Is FHgI linear or bent?

Let ρ be the departure of the F–Hg–I angle of FHgI from 180°, in radians, and model the bend as motion in a whole plane with radius ρ. In cm⁻¹,

H = −0.315∇² + V, V = 10260ρ² − 2457ρ⁴ + 624ρ⁶.

V was fitted to MP2/def2-TZVPP energies along a relaxed scan to ρ = 0.8 (rms error 1 cm⁻¹), and K = 0.315 comes from the mass-weighted length of that path's inner part; the rounded numbers define H. Its levels E(n, ℓ) have n radial nodes and angular momentum ℓ. Bound γ = 1 − 4[E(0,1) − E(0,0)]/[E(1,0) − E(0,0)], which is −1 for a harmonic linear molecule and +1 for a rigidly bent one. All claims are about this model, not about experiment.

Bounds, including derived ones, are rounded outwards (lower ones down, upper ones up). Slacks come from the printed numbers.

V is lowest at 180°, with harmonic quantum 2√(0.315·10260) = 113.7. Put t = ρ². The uncertainty relation in sector ℓ is ⟨−∇²⟩⟨t⟩ ≥ (ℓ + 1)², so a line under V(t) gives a bound. V exceeds its tangent at t = b by (−2457 + 1248b + 624t)(t − b)², which is nonnegative only for b ≥ 1.96. For ℓ = 0, b = 1.96876 gives −0.05 + 2√(0.315·7841.4152), so E(0,0) ≥ 99. For ℓ = 1, b = 1.9688 gives −0.24 + 4√(0.315·7841.5135), so E(0,1) ≥ 198. For ℓ = 2, b = 1.9688 gives −0.24 + 6√(0.315·7841.5135), so E(0,2) ≥ 297.

From above, the radial function ρ^p exp(−kt) has ⟨tʲ⟩ = (p + 1)…(p + j)/(2k)ʲ and kinetic energy 2Kk(1 + ℓ²/p), or 2Kk at ℓ = 0. For ℓ = 0, p = 0 and k = 90 give kinetic energy 56.70000 and ⟨V⟩ = 57.00000 − 0.15167 + 0.00064, so E(0,0) ≤ 113.5490. For ℓ = 1, p = 1 and k = 89.9 give kinetic energy 113.27400 and ⟨V⟩ = 114.12681 − 0.45601 + 0.00258, so E(0,1) ≤ 226.9474. For ℓ = 2, p = 2 and k = 89.8 give kinetic energy 169.72200 and ⟨V⟩ = 171.38085 − 0.91406 + 0.00646, so E(0,2) ≤ 340.1953.

Barta's bound, the least local energy Hψ/ψ of a nodeless radial function, can follow the shape of V. The function exp(−66.43t)(1 + 0.564t)^(−42) has local energy

(113.549 + 121.636t + 634.357t² − 652.544t³ − 77.6899t⁴ + 198.492t⁵)/(1 + 0.564t)²,

which dips to 113.5313 at t = 0.0054 and 133.6609 at t = 1.1. The table gives its minimum, checked by Sturm's theorem, and each bound's slack, which is its distance to the opposite bound in the last row of the final table, relative to the zero-point energy 113.5.

ℓ | Barta's function | bound | slack | slack of the tangent | slack from above
0 | exp(−66.43t)(1 + 0.564t)^(−42) | 113.531 | 0.016% | 13% | 7.0×10⁻⁵%
1 | ρ exp(−62.993t)(1 + 0.451t)^(−60) | 226.920 | 0.024% | 26% | 0.00017%
2 | ρ² exp(−68.57t)(1 + 0.671t)^(−32) | 340.123 | 0.063% | 38% | 0.00034%

E(1,0) has a node, so Barta's bound does not reach it. Write V = −156 + 7920ρ² + (39 + 624ρ²)(ρ² − 2)², and replace the square of R = ρ² − 2 by RPR ≤ R², where P projects on N states of the oscillator in front (and likewise for ρR, with ρ times those states), as Bazley and Fox do. That lowers every level and leaves a finite matrix. With Ritz values from above, in N + 2 states:

N | E(0,0) | E(0,1) | E(0,2) | E(1,0) | γ | time
1 | [109.9, 113.6] | [217.9, 227.0] | [324, 341] | [163, 341] | [−8.5, −0.8] | 10 ms
2 | [113.5413, 113.5490] | [226.922, 226.948] | [340.141, 340.195] | [325, 341] | [−1.15, −0.99] | 10 ms
3 | [113.54888, 113.54893] | [226.94706, 226.94722] | [340.19452, 340.19493] | [339.975, 340.045] | [−1.00328, −1.00265] | 20 ms
4 | [113.54892, 113.54893] | [226.94721, 226.94722] | [340.19491, 340.19493] | [340.04406, 340.04464] | [−1.00267, −1.00265] | 20 ms

So in this model FHgI is close to the linear limit. E(1,0) − E(0,2), which is zero for an oscillator, lies in [−0.15087, −0.15027].

Gaps and ratios use the printed bounds unless stated. Intermediate decimals and uncertified values are each rounded from full precision. The verdict uses the row N = 4.